Glauber dynamics of the Blume–Capel model on the anisotropic honeycomb lattice

Every site of the anisotropic honeycomb lattice (each site has 2 zigzag bonds and 1 vertical bond) has a spin +, 0 or −. A configuration's weight has a factor 3/4 per zigzag bond that is ++ or −− (its inverse if +−), 1/4 per vertical bond that is ++ or −− (its inverse if +−) and 1/2 per nonzero spin. At rate 1 each site is redrawn given the rest. Bound the generator's least nonzero decay rate Δ, for all large periodic systems whose sides are multiples of 6 cells.

All bounds and ranges are rounded outwards (lower limits down, upper ones up). The percentage width comes from the printed bounds.

Dobrushin's bound. A one-site difference between two coupled copies heals at rate 1. It spreads to a neighbour no faster than its influence, the total variation by which it changes that neighbour's law. So Δ ≥ 1 − Σ influence. Throughout, outside neighbours are treated as independent, even if shared or adjacent, which only adds cases. A site's law, as one neighbour (the partner) changes, with one row for each value of its odds, up to symmetry:
other neighbours | odds +:0:− without the partner | odds if the partner is +, 0, − | influence (decimals rounded up)
zigzag bond:
zigzag 0, vertical 0 | 1:2:1 | 9:24:16, 1:2:1, 16:24:9 | 1/7
zigzag 0, vertical + | 1:8:16 | 9:96:256, 1:8:16, 1:6:9 | 847/5776
zigzag +, vertical − | 9:6:1 | 81:72:16, 9:6:1, 16:8:1 | 679/4225
zigzag +, vertical 0 | 9:24:16 | 81:288:256, 9:24:16, 1:2:1 | 399/2500
zigzag +, vertical + | 9:96:256 | 81:1152:4096, 9:96:256, 1:8:16 | 0.1287
vertical bond:
zigzag +− | 1:2:1 | 1:8:16, 1:2:1, 16:8:1 | 3/5
zigzag +0 | 9:24:16 | 9:96:256, 9:24:16, 9:6:1 | 3735/5776
zigzag ++ | 81:288:256 | 81:1152:4096, 81:288:256, 81:72:16 | 0.6740
With the largest influences rounded up, 1 − (2·0.1608 + 1·0.674) gives Δ ≥ 0.0044.

Pairs. Minus the generator is a sum H of projectors hₓ = 1 − (conditional average over site x), which commute unless adjacent, so H² ≥ H + Σ{h,h′} over bonds. Also {h,h′} ≥ −c(h + h′), with c the two sites' maximal correlation given the rest. The largest distinct values:
bond | their odds without each other | joint weights | c²
zigzag | 9:24:16, 9:24:16 | [[81,288,256], [288,768,512], [256,512,256]] | 0.0197
zigzag | 9:24:16, 1:2:1 | [[81,216,144], [288,576,288], [256,384,144]] | 0.0200
zigzag | 9:24:16, 16:24:9 | [[81,162,81], [288,432,162], [256,288,81]] | 0.0195
zigzag | 1:2:1, 1:2:1 | [[9,24,16], [24,48,24], [16,24,9]] | 1/49
vertical | 81:288:256, 9:24:16 | [[729,7776,20736], [10368,27648,18432], [36864,24576,4096]] | 0.344
vertical | 9:24:16, 9:24:16 | [[81,864,2304], [864,2304,1536], [2304,1536,256]] | 0.355
vertical | 9:24:16, 1:2:1 | [[9,72,144], [96,192,96], [256,128,16]] | 0.354
vertical | 1:2:1, 1:2:1 | [[1,8,16], [8,16,8], [16,8,1]] | 9/25
So c ≤ 1/7 on zigzag bonds and 3/5 on vertical bonds. Then 1 − (2·1/7 + 1·3/5) gives Δ ≥ 4/35.

The coefficient of h may depend on the other sites, which h leaves alone. An exact check shows {h,h′} + ah + a′h′ ≥ 0 with these a, listed by the site's odds without its partner, for partner +, 0, −:
zigzag bond: 9:96:256 → 0.093, 0.069, 0.087; 16:8:1 → 0.101, 0.094, 0.084; 16:24:9 → 0.139, 0.143, 0.138; 256:96:9 → 0.087, 0.069, 0.093; 9:24:16 → 0.138, 0.143, 0.139; 9:6:1 → 0.122, 0.105, 0.101; 1:8:16 → 0.084, 0.094, 0.101; 1:2:1 → 0.147, 0.139, 0.147; 1:6:9 → 0.101, 0.105, 0.122
vertical bond: 81:288:256 → 0.649, 0.558, 0.591; 256:288:81 → 0.591, 0.558, 0.649; 9:24:16 → 0.683, 0.545, 0.628; 16:24:9 → 0.628, 0.545, 0.683; 1:2:1 → 0.647, 0.556, 0.647
Over its bonds, a site's a add up, for example, to 0.143 + 0.147 + 0.545 = 0.835 amid zigzag +0, vertical 0; 0.101 + 0.105 + 0.628 = 0.834 amid zigzag +0, vertical −; 0.087 + 0.101 + 0.647 = 0.835 amid zigzag +−, vertical +; 0.139 + 0.139 + 0.556 = 0.834 amid zigzag +−, vertical 0; 0.087 + 0.101 + 0.647 = 0.835 amid zigzag +−, vertical −; 2·0.139 + 0.556 = 0.834 amid zigzag 00, vertical 0; 0.143 + 0.147 + 0.545 = 0.835 amid zigzag 0−, vertical 0; 0.084 + 0.069 + 0.683 = 0.836 amid zigzag 0−, vertical −. The largest possible sum is 0.836, so Δ ≥ 0.164.

Clusters. A semidefinite program shares the products in H² among the bonds and the connected sets of k sites, so that each set's Σb{h,h′} + Σah is ≥ 0 for every boundary. Then Δ ≥ 1 − Σa, summed over the sets that contain a site.
k | shapes | boundary cases | Δ ≥ (each a constant) | Δ ≥ (each a depends on the neighbours) | unknowns in the latter | seconds
2 | 2 | 60 | 0.114 | 0.166 | 42 | 0.09
3 | 2 | 330 | 0.150 | 0.179 | 161 | 5
Without the positive products of non-neighbours, k = 3 gives 0.174.

Upper bound. Δ ≤ ⟨H²⟩/⟨H⟩ for any test function. Take Σεₓuₓ, with u = 1, 0, −1 on +, 0, − and ε alternating in sign. With dₓ = hₓuₓ, the ratio is 1 + 2Σ_bonds Re(ε*ε′)⟨dd′⟩/Σ_sites |ε|²⟨d²⟩. Each average lies between its extremes over all boundary conditions of a surrounding patch:
patch | ⟨d²⟩ | ⟨dd′⟩ zigzag | ⟨dd′⟩ vertical | Δ ≤
6 sites (0.02 s) | 0.346 to 0.389 | 0.0355 to 0.0435 | 0.193 to 0.228 | 0.322
10 sites (0.04 s) | 0.362 to 0.382 | 0.0376 to 0.0424 | 0.201 to 0.225 | 0.277
12 sites (0.2 s) | 0.365 to 0.381 | 0.0388 to 0.0419 | 0.208 to 0.224 | 0.251
Per cell, the last is 1 + (−4·0.0388 − 2·0.208)/(2·0.381). So 0.179 ≤ Δ ≤ 0.251, a width of 29% of the upper bound.